Ground-state bootstrap of two coupled Kerr oscillators with one-photon driving

Bosonic modes a and b have, with no cut-off on the number of quanta,
  H = a†²a² − 4a†a − 2(a† + a) + b†²b² − 4b†b − 2(b† + b) − (a†b + b†a) + 0.5(a†b†a + a†ab).
Bound its lowest eigenvalue E₀ on both sides.

Bounds, including derived ones, are rounded outwards (lower ones down, upper ones up). Widths and growth factors come from the printed numbers, and keep two significant digits.

Means are taken in a ground state, averaged over complex conjugation, so they are real. The equations of motion are
  [a, H] = 2a†a² + 0.5b†a + 0.5ab − 4a − b − 2
  [b, H] = 2b†b² + 0.5a†a − a − 4b − 2
Stationarity, ⟨[O, H]⟩ = 0, gives
  O = a: 2⟨a†a²⟩ + 0.5⟨ab⟩ + 0.5⟨b†a⟩ − 4⟨a⟩ − ⟨b⟩ − 2 = 0
  O = b: 2⟨b†b²⟩ + 0.5⟨a†a⟩ − ⟨a⟩ − 4⟨b⟩ − 2 = 0
  O = a²: 4⟨a†a³⟩ + ⟨a²b⟩ + ⟨b†a²⟩ − 6⟨a²⟩ − 2⟨ab⟩ − 4⟨a⟩ = 0
  O = a†b: −2⟨a†b†a²⟩ + 2⟨b†²ab⟩ + 0.5⟨a†a²⟩ − 0.5⟨b†ab⟩ − 0.5⟨b†²a⟩ − ⟨a†a⟩ + ⟨b†b⟩ − 2⟨a⟩ + 2⟨b⟩ = 0
  O = ab: 2⟨a†a²b⟩ + 2⟨b†ab²⟩ + 0.5⟨a†a²⟩ + 0.5⟨ab²⟩ + 0.5⟨b†ab⟩ − ⟨a²⟩ − 8⟨ab⟩ − ⟨b²⟩ − 1.5⟨a⟩ − 2⟨b⟩ = 0
No operator lowers the ground energy, so ⟨O†[H, O]⟩ ≥ 0:
  O = a: −2⟨a†²a²⟩ − ⟨a†ab⟩ + 4⟨a†a⟩ + ⟨b†a⟩ + 2⟨a⟩ ≥ 0
  O = a†: 2⟨a†²a²⟩ + ⟨a†ab⟩ − ⟨b†a⟩ − 2⟨a⟩ + ⟨b⟩ − 4 ≥ 0
  O = b: −2⟨b†²b²⟩ − 0.5⟨a†ab⟩ + ⟨b†a⟩ + 4⟨b†b⟩ + 2⟨b⟩ ≥ 0
  O = b†: 2⟨b†²b²⟩ + 0.5⟨a†ab⟩ − ⟨b†a⟩ − 2⟨b⟩ − 4 ≥ 0
  O = a†a: ⟨b†a⟩ + 2⟨a⟩ ≥ 0
  O = a†b: 2⟨a†²b†a²b⟩ − 2⟨a†b†²ab²⟩ − 0.5⟨a†²a²b⟩ + ⟨a†b†ab²⟩ + ⟨a†b†a²⟩ + 4⟨a†b†ab⟩ − ⟨b†²ab⟩ − 2⟨b†²b²⟩ + ⟨a†ab⟩ − 2⟨b†ab⟩ + ⟨b†b²⟩ + ⟨b†a⟩ + 2⟨b⟩ ≥ 0

For a short certificate, H equals −24.3 + v†Gv, where the positive pivots of G's Gaussian elimination show that it is a sum of squares:
  v = (b†b, a†a, b, a, b†, a†, 1), G = [1, 0, 0.454, −0.217, −0.454, 0.217, −3.05; 0, 1, 0.11, 0.573, 0.39, −0.573, −3.48; 0.454, 0.11, 0.671, −0.627, 0, −0.155, −1.54; −0.217, 0.573, −0.627, 1.442, 0.155, 0, −2.34; −0.454, 0.39, 0, 0.155, 0.429, −0.373, −0.006; 0.217, −0.573, −0.155, 0, −0.373, 0.518, 0.913; −3.05, −3.48, −1.54, −2.34, −0.006, 0.913, 23.353], pivots ≈ 1.0, 1.0, 0.45, 0.29, 0.0047, 0.0068, 0.051
So E₀ ≥ −24.3.

By themselves, squares O†O with O above degree 2 add nothing, since their leading terms can't cancel. They count in the rows that impose both ⟨O†O⟩ ≥ 0 and ⟨O†[H, O]⟩ ≥ 0. The table has the least and greatest ⟨H⟩ that the constraints allow, for all O up to a degree, from exactly checked semidefinite duals. The width between them is relative to 2.69, the best upper bound's gain over the best coherent state, whose energy is about −21.269.

constraints | free moments | lower | upper | width | seconds
squares only | 37 | −23.972 | none | — | 0.06
both, degree 2 | 52 | −23.972 | −15.60 | 3.1 | 0.2
both, degree 3 | 121 | −23.95517 | −23.910 | 0.017 | 2
both, degree 4 | 229 | −23.95502951 | −23.955001 | 1.1×10⁻⁵ | 31

A trial state with 30 oscillator states a mode gives E₀ ≤ −23.95502941. With constraints left out at degree 3, each bound's distance from the opposite end of the best interval, [−23.95502951, −23.95502941], grows by the factor in brackets:

restriction | lower | upper
O above degree 2 only annihilates | −23.967 (×85) | −16.13 (×170)
O above degree 2 has at most one creation operator | −23.9587 (×26) | −19.07 (×110)
no O above degree 2 mixes modes | −23.9568 (×13) | −22.64 (×29)
⟨O†[H, O]⟩ ≥ 0 only to degree 2, stationarity kept | −23.9563 (×9.0) | −19.96 (×89)
⟨O†O⟩ only to degree 2 | −23.9632 (×58) | −23.60 (×7.9)

With ⟨H⟩ at most the trial state's energy, the constraints bound other means, beside uncertified values.

mean of | certified at degree 3 | an optimum with squares only
a†a | [2.67423, 2.67435] | 2.68
b†b | [3.04625, 3.04668] | 3.05
a†²a² | [5.56053, 5.56105] | 5.57
a† + a | [3.08708, 3.08722] | 3.08
a†² + a² | [3.79545, 3.79570] | 3.78
a†b + b†a | [5.35985, 5.36044] | 5.36
a†b† + ab | [4.38395, 4.38478] | 4.35
a†b†ab | [7.8200, 7.8215] | 7.84

The best coherent state, rounded to a = 1.5 and b = 1.6, gives E₀ ≤ −21.223. The ratio ⟨a†²a²⟩/⟨a†a⟩² is in [0.7774, 0.7777], so the number distribution is narrower than Poisson's. The variance of a + a† is in [0.6129, 0.6144], below the vacuum's 1. The covariance of a†a and b†b is negative, in [−0.3279, −0.3248].